Heat-bath dynamics of the Lifson–Roig helix–coil model

Each residue of an infinite chain is coil (c) or helical (h). A configuration's weight has a factor 2 for each h between two h's and 1/10 for each h that is next to a c. At rate 1 each site is redrawn given all the others. Bound the generator's gap Δ in equilibrium.

All bounds are rounded outwards (lower ones down, upper ones up), and net rates are rounded down. The percentage width comes from the printed bounds.

Minus the generator is H = Σhᵢ, with projectors hᵢ = 1 − (conditional average over site i). In each context, with a dot for that site, the odds of c:h are
10:1 in cc·cc cc·ch cc·hc ch·cc ch·ch hc·cc hc·ch hc·hc
1:2 in cc·hh ch·hc hc·hh hh·cc hh·ch
1:40 in ch·hh hh·hc
1:800 in hh·hh

Path coupling gives Δ ≥ κ if a one-site difference between two copies always heals faster, by κ, than it spreads. It spreads to a neighbour at the difference of that neighbour's two flip rates. The worst contexts, one for each net rate:
context | healing rate | spreading rates at offsets −2,−1,1,2 | net
cchh·hhhc | 1 | 19/33, 399/451, 266/801, 38/123 | −1.11
ccch·hccc | 1 | 19/33, 19/33, 19/33, 19/33 | −43/33
cchh·hchc | 1 | 19/33, 399/451, 19/33, 38/123 | −1.35
ccch·hhcc | 1 | 19/33, 19/33, 399/451, 19/33 | −727/451
cchh·hhcc | 1 | 19/33, 399/451, 399/451, 19/33 | −1.93
So it fails.

On 2 free sites (in parentheses) between fixed ones, the nonzero blocks of H are
cc(cc,ch,hc,hh)cc (and 3 more with this spectrum): [[2,−1,−1,0], [−10,11,0,−1], [−10,0,11,−1], [0,−10,−10,20]]/11, eigenvalues 0, 1 (×2), 2
cc(cc,ch,hc,hh)hc (and 3 more with this spectrum): [[6,−3,−3,0], [−30,52,0,−22], [−30,0,52,−22], [0,−11,−11,22]]/33, eigenvalues 0, 14/33, 52/33, 2
cc(cc,ch,hc,hh)hh (and 3 more with this spectrum): [[1025,−902,−123,0], [−451,1353,0,−902], [−1230,0,2550,−1320], [0,−451,−33,484]]/1353, characteristic polynomial x(x − 2)(4059x² − 8118x + 3337), eigenvalues 0, 0.578, 1.42, 2
ch(cc,ch,hc,hh)hc: [[82,−41,−41,0], [−410,850,0,−440], [−410,0,850,−440], [0,−11,−11,22]]/451, eigenvalues 0, 52/451, 850/451, 2
ch(cc,ch,hc,hh)hh (and 1 more with this spectrum): eigenvalues 0, 0.458, 1.54, 2
hh(cc,ch,hc,hh)hh: [[1068,−534,−534,0], [−267,1067,0,−800], [−267,0,1067,−800], [0,−1,−1,2]]/801, eigenvalues 0, 535/801, 1.33, 2

On 3 free sites, the slowest blocks of H are
cc(ccc,cch,chc,chh,hcc,hch,hhc,hhh)hc (and 3 more with this spectrum): [[369,−123,−123,0,−123,0,0,0], [−1230,2255,0,−902,0,−123,0,0], [−1230,0,2255,−902,0,0,−123,0], [0,−451,−451,1804,0,0,0,−902], [−1230,0,0,0,1476,−123,−123,0], [0,−1230,0,0,−1230,3780,0,−1320], [0,0,−1230,0,−1230,0,3780,−1320], [0,0,0,−451,0,−33,−33,517]]/1353, eigenvalues 0, 0.182, 1.02, 1.14, 1.60, …
cc(ccc,cch,chc,chh,hcc,hch,hhc,hhh)hh (and 3 more with this spectrum): eigenvalues 0, 0.381, 1.03, 1.45, 1.58, …
ch(ccc,cch,chc,chh,hcc,hch,hhc,hhh)hc: eigenvalues 0, 0.103, 1.10, 1.18, 1.76, …
ch(ccc,cch,chc,chh,hcc,hch,hhc,hhh)hh (and 1 more with this spectrum): eigenvalues 0, 0.303, 1.04, 1.30, 1.68, …
hh(ccc,cch,chc,chh,hcc,hch,hhc,hhh)hh: eigenvalues 0, 0.501, 1.02, 1.38, 1.53, …

The transfer matrix on cc, ch, hc, hh is [[10,10,0,0], [0,0,1,1], [10,10,0,0], [0,0,1,20]]/10. From x(100x³ − 300x² + 190x + 19) = 0 its top eigenvalue is 2.005, with left vector (1, 1, 1.005, 19.16) and right (1, 1.005, 1, 19.16). Unrounded, these give P(ccc) = 0.00135, P(cch) = 0.00135, P(chc) = 0.000135, P(chh) = 0.00258, P(hcc) = 0.00135, P(hch) = 0.00136, P(hhc) = 0.00258, P(hhh) = 0.989, which add up to 1 before rounding.

Upper bounds. A test function Σₓe^(ikx)uₓ gives Δ ≤ f/S, its Dirichlet form over its variance, per site. Below, [w] is 1 where the string w occurs and 0 elsewhere. For u = [c] at k = 0, f sums probability × rate × |change|² over one direction of each move that contributes: c(h→c)c 0.0001348 × 10/11 × 1; c(h→c)hc 6.722×10⁻⁶ × 10/11 × 1; c(h→c)hh 0.002575 × 1/3 × 1; ch(h→c)c 6.722×10⁻⁶ × 10/11 × 1; ch(h→c)hc 6.704×10⁻⁶ × 1/3 × 1; ch(h→c)hh 0.002569 × 1/41 × 1; hh(h→c)c 0.002575 × 1/3 × 1; hh(h→c)hc 0.002569 × 1/41 × 1; hh(h→c)hh 0.9841 × 1/801 × 1. S is the Fourier sum of the covariances at all distances, and both come from unrounded values. The best few distinct bounds from each length of string, with k the best multiple of π/2 or π/3 for each u:
u | mean | covariance at distance 0, 1, … | k | S | f | Δ ≤
[c] | 0.00542 | 0.00539, 0.00267, 0.00145 | 0 | 0.01705 | 0.003208 | 0.189
[cc] | 0.00270 | 0.00270, 0.00134, 0.000665 | 0 | 0.00828 | 0.00222 | 0.269
[hh] | 0.992 | 0.00807, 0.00549, 0.00291 | 0 | 0.0317 | 0.00715 | 0.226
[ccc] | 0.00135 | 0.00135, 0.000670, 0.000333 | 0 | 0.00407 | 0.00141 | 0.347
[hhh] | 0.989 | 0.0106, 0.00803, 0.00546 | 0 | 0.0502 | 0.0133 | 0.265
[hhhh] | 0.987 | 0.0131, 0.0105, 0.00799, 0.00543 | 0 | 0.0736 | 0.0218 | 0.297
Optimizing u on 3, 4, 5, 7, 9 sites (4, 8, 16, 64, 256 parameters, 0.6 s) gives Δ ≤ 0.179, 0.170, 0.165, 0.158, 0.154 at k = 0.

Lower bounds. Let εₘ be the least nonzero level of m consecutive terms with the worst fixed boundary. Terms more than 2 apart commute, so their products are ≥ 0, and ‖h‖ ≤ 1. Squaring the block and adding its translates, as Knabe did, then gives Δ ≥ (mεₘ − 2²)/(m − 2), which no length below makes positive. More flexibly, a semidefinite program makes Σᵢⱼhᵢhⱼ/(m − |i − j|) − γΣhᵢ/m + Y⊗1 − 1⊗Y ≥ 0 on the block, where Y acts on the excited states of m − 1 terms, within each class of strings that they connect. Over all translates Y cancels and only distant products are missing, so H² ≥ γH and Δ ≥ γ.
m | largest matrix | εₘ ≥ | that boundary | unknowns in Y | γ | seconds
3 | 8 | 0.1028 | ch…hc | 96 | fails (≈ −0.069) | 0.04
4 | 16 | 0.0851 | ch…hc | 448 | fails (≈ −0.052) | 0.1
5 | 32 | 0.0764 | cc…hc | 1920 | fails (≈ −0.011) | 3
6 | 64 | 0.0632 | cc…hc | 7936 | 0.0127 | 103
7 | 128 | 0.0574 | cc…hc | – | not run | 0.2
8 | 256 | 0.0453 | cc…cc | – | not run | 0.7

What mattered at m = 6. Each version of that inequality is limited by a worst block state (uncertified), whose products at distance 0, 1, … add up to about the best γ, in units of its energy. With Y = 0 it has 7, 18, 25, 25, 18, 7% of its energy on successive terms (averaged over degenerate states), whereas Y forces equal shares.
version | % of its energy in the leading contexts | products by distance | γ
Y = 0 | cc·hh: 22, hh·cc: 22, ch·hc: 13, cc·hc: 7, the rest: 36 | 1.000, −0.701, −0.499, 0.003, 0.012, 0.001 | none
no products beyond distance 2 | cc·hh: 24, hh·cc: 24, ch·hc: 12, cc·hc: 6, the rest: 34 | 1.000, −0.675, −0.389 | none
full | cc·hh: 26, hh·cc: 26, ch·hc: 9, ch·hh: 6, the rest: 33 | 1.0000, −0.7248, −0.3092, 0.0110, 0.0237, 0.0121 | 0.0127

So 0.0127 ≤ Δ ≤ 0.154, a width of 92% of the upper bound.